A Coulomb centre in an anisotropic trap

(a) A particle in three dimensions has H = p₁² + p₂² + p₃² − 4/r + 4x² + y², with ħ = 1 and momenta p₁, p₂, p₃ along x, y, z. Enclose its lowest energy E₀.
(b) As in (a), with H = p₁² + p₂² + p₃² − 4/r + 4x² + y² + 4z².

Bounds are rounded outwards (lower ones down, upper ones up). Gaps and percentages come from the rounded numbers as printed.

(a) Split the coefficient of pᵢ² as sᵢ² + tᵢ². Expanding Σ‖(sᵢ∂ᵢ + κxᵢ/r)ψ‖² ≥ 0 gives Σsᵢ²pᵢ² ≥ (κ/r)Σsᵢ(1 − xᵢ²/r²) − κ², and the last sum is at least that of the two smallest sᵢ, so κ can be set to cancel the Coulomb term. The rest of each kinetic term goes to the trap, as t²p² + w²x² ≥ tw.

All of the kinetic energy: s = (1, 1, 1) needs κ = 4/(1 + 1) = 2, so E₀ ≥ −4.

One share for all axes: s = (24/25, 24/25, 24/25) leaves t = (7/25, 7/25, 7/25), and needs κ = 4/(24/25 + 24/25) = 25/12, so E₀ ≥ −625/144 + 14/25 + 7/25 = −12601/3600 > −3.51.

A share for each axis: s = (12/13, 24/25, 1) leaves t = (5/13, 7/25, 0), and needs κ = 4/(12/13 + 24/25) = 325/153, so E₀ ≥ −105625/23409 + 10/13 + 7/25 > −3.47.

A radial state sees the averages over the axes, (−∇² + V) with V = 5r²/3 − 4/r; call the bracket's lowest level ε. The state ψ = e^(−ar) has ⟨rⁿ⁺¹⟩/⟨rⁿ⟩ = (n + 3)/(2a), and kinetic energy a². So ⟨−∇² + V⟩ = a² + 5/a² − 4a, which has a minimum near a = 2.37, and a = 5/2 gives ε ≤ 25/4 + 4/5 − 10 = −59/20 = −2.95. Hence E₀ ≤ ε ≤ −59/20 = −2.95.

So −3.47 ≤ E₀ ≤ −2.95, a gap of 9.8% of the kinetic energy (5.30). Numerically (uncertified) E₀ ≈ −3.102. On the same scale the lower bounds −4.00, −3.51 and −3.47 miss it by 17%, 7.7% and 6.9%, and the upper by 2.9%.

(b) All of the kinetic energy: s = (1, 1, 1) needs κ = 4/(1 + 1) = 2, so E₀ ≥ −4.

One share for all axes: s = (12/13, 12/13, 12/13) leaves t = (5/13, 5/13, 5/13), and needs κ = 4/(12/13 + 12/13) = 13/6, so E₀ ≥ −169/36 + 10/13 + 5/13 + 10/13 = −1297/468 > −2.78.

A radial state sees the averages over the axes, (−∇² + V) with V = 3r² − 4/r; call the bracket's lowest level ε. Take ψ = (1 + 2r)φ with φ = e^(−7r/2), so that ψ′/φ = −7r − 3/2. Averaging over the normalized φ², ⟨rⁿ⁺¹⟩/⟨rⁿ⟩ = (n + 3)/7, so ⟨1/r⟩ = 7/2, ⟨r⟩ = 3/7, ⟨r²⟩ = 12/49, ⟨r³⟩ = 60/343 and ⟨r⁴⟩ = 360/2401. Then
  norm = ⟨4r² + 4r + 1⟩ = 48/49 + 12/7 + 1 = 181/49
  kinetic = ⟨49r² + 21r + 9/4⟩ = 12 + 9 + 9/4 = 93/4
  potential = ⟨12r⁴ + 12r³ + 3r² − 16r − 16 − 4/r⟩ = 4320/2401 + 720/343 + 36/49 − 48/7 − 16 − 14 = −77370/2401
and ε ≤ (93/4 − 77370/2401)/(181/49) < −2.42. Hence E₀ ≤ ε ≤ −86187/35476 < −2.42.

So −2.78 ≤ E₀ ≤ −2.42, a gap of 5.9% of the kinetic energy (6.11). Numerically (uncertified) E₀ ≈ −2.478. On the same scale the lower bounds −4.00 and −2.78 miss it by 25% and 4.9%, and the upper by 0.95%.